Delsarte–Yudin bounds for 21 particles on the sphere S² with the Hertzian repulsion max(0, 1 − r/1.1)^(5/2)

N = 21 classical particles lie on the unit sphere in ℝ³, and r is the chord between two. The energy E sums max(0, 1 − r/1.1)^(5/2) over all 210 pairs, and E₀ is its minimum. Particles may coincide.

Bounds are rounded outwards (lower ones down, upper ones up). Gaps and the slack on the trial come from the printed bounds.

Write max(0, 1 − r/1.1)^(5/2) as f(t), with t = x·y = 1 − r²/2. The zonal polynomials of S² are P₁ = t, P₂ = (3t² − 1)/2, P₃ = (5t³ − 3t)/2, P₄ = (35t⁴ − 30t² + 3)/8, P₅ = (63t⁵ − 70t³ + 15t)/8, … By the addition theorem, each structure factor S_k = 1 + (2/21) Σ_pairs P_k(t) is a sum of squares. For h = Σ c_k P_k,
E = 220.5 c₀ − 10.5 h(1) + Σ_pairs (f − h) + 10.5 Σ_(k≥1) c_k S_k,
so E₀ ≥ 220.5 c₀ − 10.5 h(1) if h ≤ f and c₁, c₂, … ≥ 0. Numerically f = 0.0384 + 0.104 P₁ + 0.139 P₂ + 0.141 P₃ + 0.117 P₄ + 0.0844 P₅ + 0.0560 P₆ + 0.0381 P₇ + 0.0294 P₈ + … No coefficient with 1 ≤ k ≤ 20 is below −10⁻⁵.

Linear programs find h, and interval arithmetic proves h ≤ f. The dual optimum (uncertified) gives a particle w partners at each contact point t, and its first negative S_k shows the least degree worth trying next. Up to degree 2 nothing beats h = 0 noticeably.
degree | t (w) with w ≥ 0.01 | f(t) | lower bound | next S_k ≤ −0.002 (k ≤ 30) | seconds
3 | −0.604 (9.8), 0.487 (10.2) | 0, 0.002 | 0.18 | S₄ = −5.8 | 0.1
4 | −1 (2.2), −0.343 (10), 0.583 (7.9) | 0, 0, 0.012 | 0.98 | S₅ = −5.3 | 0.1
5 | −0.798 (5.2), −0.097 (8.6), 0.645 (6.2) | 0, 0, 0.026 | 1.730 | S₆ = −2.9 | 0.06
7 | −0.949 (1.7), −0.599 (5.5), 0.032 (7.2), 0.612 (1.9), 0.689 (3.7) | 0, 0, 0, 0.018, 0.043 | 2.0207 | S₁₀ = −2.9 | 0.08
10 | −1 (0.92), −0.742 (3.1), −0.519 (3.4), 0.032 (7), 0.6 (2), 0.694 (3.6) | 0, 0, 0, 0, 0.015, 0.045 | 2.0245 | S₁₁ = −1.7 | 0.09
14 | −0.998 (1), −0.669 (5.3), −0.319 (1.1), 0.017 (6.8), 0.573 (2.3), 0.7 (3.6) | 0, 0, 0, 0, 0.01, 0.048 | 2.0266 | S₁₅ = −1.0 | 0.1
30 | −0.999 (1), …, −0.072 (3), 0.051 (4.3), 0.558 (1.9), 0.695 (3.9) | 0, …, 0, 0, 0.008, 0.045 | 2.0281 | – | 0.2

The best of 300 descents has, numerically, the point group C2v and 8 kinds of site, with t from −0.999 to 0.731. Its S_k start 0.00056, 0.00053, 0.00051, 0.011, 0.0089, 0.012, 0.58, 5.0. Its verified energy gives 2.0281 ≤ E₀ ≤ 2.0838. Relative to the upper bound, the gap is 91% at degree 3, 53% at 4, 17% at 5, 3.0% at 7, 2.8% at 10, 2.7% at 14 and 2.7% at 30.

A short certificate is exactly
h = 0.031819 + 0.08508 P₁ + 0.11115 P₂ + 0.10553 P₃ + 0.07767 P₄ + 0.04373 P₅ + 0.01725 P₆ + 0.00361 P₇,
with h ≤ f proved on 37 subintervals. It has h(1) = 0.475839 against f(1) = 1, so E₀ ≥ 2.0197. Its slack on the trial is 0.0641. From unrounded values, the S_k supply 60.9% of that, including S₄ (14.2%), S₅ (6.4%), S₆ (3.3%) and S₇ (34.4%). The table shares out the rest, assigning the trial's pairs to the nearest local minimum of f − h.
t | P₁, P₂, P₃, P₄, P₅, P₆, P₇ | f | h | pairs | share of slack
−0.95 | −0.95, 0.854, −0.718, 0.554, −0.373, 0.187, −0.011 | 0 | −3×10⁻⁷ | 17 | 1.4%
−0.6 | −0.6, 0.04, 0.36, −0.408, 0.153, 0.172, −0.323 | 0 | −0.000003 | 56 | 5.1%
0.032 | 0.032, −0.498, −0.048, 0.371, 0.06, −0.306, −0.069 | 0 | −0.000005 | 78 | 25.6%
0.611 | 0.611, 0.06, −0.346, −0.415, −0.18, 0.145, 0.318 | 0.017476 | 0.017470 | 24 | 6.0%
0.689 | 0.689, 0.212, −0.216, −0.419, −0.347, −0.089, 0.183 | 0.042616 | 0.042608 | 35 | 1.0%

The same h gives E₀ ≥ 0.0159095N² − 0.2379195N for every N.
N | lower | upper
19 | 1.222 | 1.355
20 | 1.6054 | 1.6944
21 | 2.0197 | 2.0838
22 | 2.4659 | 2.5127
23 | 2.9439 | 3.0136